Ground-state bootstrap of a Kerr oscillator and one linear mode with two-photon driving

Bosonic modes a and b have, with no cut-off on the number of quanta,
  H = a†²a² − a†a + 2(a†² + a²) + 4b†b − 2(a†b + b†a).
Bound its lowest eigenvalue E₀ on both sides.

Bounds, including derived ones, are rounded outwards (lower ones down, upper ones up). Widths and growth factors come from the printed numbers, and keep two significant digits.

Means are taken in a ground state, averaged over (a, b) → (−a, −b) and complex conjugation, so they are real. The equations of motion are
  [a, H] = 2a†a² + 4a† − a − 2b
  [b, H] = −2a + 4b
Stationarity, ⟨[O, H]⟩ = 0, gives
  O = a²: 4⟨a†a³⟩ + 8⟨a†a⟩ − 4⟨ab⟩ + 4 = 0
  O = a†b: −2⟨a†b†a²⟩ − 2⟨a†a⟩ − 4⟨ab⟩ + 5⟨b†a⟩ + 2⟨b†b⟩ = 0
  O = ab: 2⟨a†a²b⟩ − 2⟨a²⟩ + 3⟨ab⟩ + 4⟨b†a⟩ − 2⟨b²⟩ = 0
  O = b²: −4⟨ab⟩ + 8⟨b²⟩ = 0
No operator lowers the ground energy, so ⟨O†[H, O]⟩ ≥ 0:
  O = a: −2⟨a†²a²⟩ − 4⟨a²⟩ + ⟨a†a⟩ + 2⟨b†a⟩ ≥ 0
  O = a†: 2⟨a†²a²⟩ + 4⟨a²⟩ + 3⟨a†a⟩ − 2⟨b†a⟩ − 1 ≥ 0
  O = b: 2⟨b†a⟩ − 4⟨b†b⟩ ≥ 0
  O = b†: −2⟨b†a⟩ + 4⟨b†b⟩ + 4 ≥ 0
  O = a†a: −8⟨a²⟩ + 2⟨b†a⟩ ≥ 0
  O = a†b: 2⟨a†²b†a²b⟩ + 2⟨a†b†a²⟩ + 4⟨b†a²b⟩ − ⟨a†b†ab⟩ − 2⟨b†²ab⟩ + 2⟨b†a⟩ − 5⟨b†b⟩ ≥ 0

For a short certificate, H equals −9.33 + Σ v†Gv, where the positive pivots of G's Gaussian elimination show that it is a sum of squares:
  v = (a², a†a, a†², 1), G = [0.53576, −0.1378, 0, 2.012; −0.1378, 0.4139, 0.1378, −1.30813; 0, 0.1378, 0.05034, −0.2876; 2.012, −1.30813, −0.2876, 9.22932], pivots ≈ 0.54, 0.38, 1.7×10⁻⁴, 0.021
    v†Gv = a†²a² + 2(a†² + a²) − 2.001a†a + 9.33
  v = (b, a), G = [4, −2; −2, 1.001], pivots ≈ 4.0, 0.0010
    v†Gv = 1.001a†a − 2(a†b + b†a) + 4b†b
So E₀ ≥ −9.33.

By themselves, squares O†O with O above weight 2 add nothing, since their leading terms can't cancel. They count in the rows that impose both ⟨O†O⟩ ≥ 0 and ⟨O†[H, O]⟩ ≥ 0. The weights are 1 for a and 2 for b. The table has the least and greatest ⟨H⟩ that the constraints allow, for all O up to a weight, from exactly checked semidefinite duals. The width between them is relative to 0.112, the best upper bound's gain over the best coherent state, whose energy is about −9.

constraints | free moments | lower | upper | width | seconds
squares only | 9 | −9.3029 | none | — | 0.02
both, weight 2 | 9 | −9.3029 | −3.5823 | 51 | 0.06
both, weight 3 | 20 | −9.1492 | −8.7112 | 3.9 | 0.1
both, weight 4 | 35 | −9.11234 | −9.11168 | 0.0059 | 0.3
both, weight 5 | 58 | −9.11220740 | −9.11187 | 0.0030 | 1
both, weight 6 | 86 | −9.112206797 | −9.11206 | 0.0013 | 5
both, weight 7 | 125 | −9.112206797 | −9.112206796 | 8.9×10⁻⁹ | 36

A trial state with 30 oscillator states a mode gives E₀ ≤ −9.112206796. With constraints left out at weight 4, each bound's distance from the opposite end of the best interval, [−9.112206797, −9.112206796], grows by the factor in brackets:

restriction | lower | upper
O above weight 2 only annihilates | −9.1459 (×250) | −8.8038 (×590)
O above weight 2 has at most one creation operator | −9.1144 (×16) | −9.1096 (×4.9)
no O above weight 2 mixes modes | −9.1224 (×77) | −8.9998 (×210)
⟨O†[H, O]⟩ ≥ 0 only to weight 3, stationarity kept | −9.1135 (×9.7) | −9.0966 (×30)
⟨O†O⟩ only to weight 3 | −9.1284 (×120) | −9.0823 (×57)

With ⟨H⟩ at most the trial state's energy, the constraints bound other means, beside uncertified values.

mean of | certified at weight 4 | an optimum with squares only
a†a | [3.09977, 3.10065] | 3.16
b†b | [0.77139, 0.77162] | 0.79
a†²a² | [8.9781, 8.9795] | 8.78
a†² + a² | [−5.94901, −5.94836] | −5.88
a†b + b†a | [3.08935, 3.09024] | 3.16
a†b† + ab | [−3.04737, −3.04685] | −2.94
a†b†ab | [2.33928, 2.33990] | not fixed

The best coherent state, rounded to a = 1.7i and b = 0.9i, gives E₀ ≤ −8.977. The ratio ⟨a†²a²⟩/⟨a†a⟩² is in [0.9338, 0.9346], so the number distribution is narrower than Poisson's. The covariance of a†a and b†b is negative, in [−0.0533, −0.0512].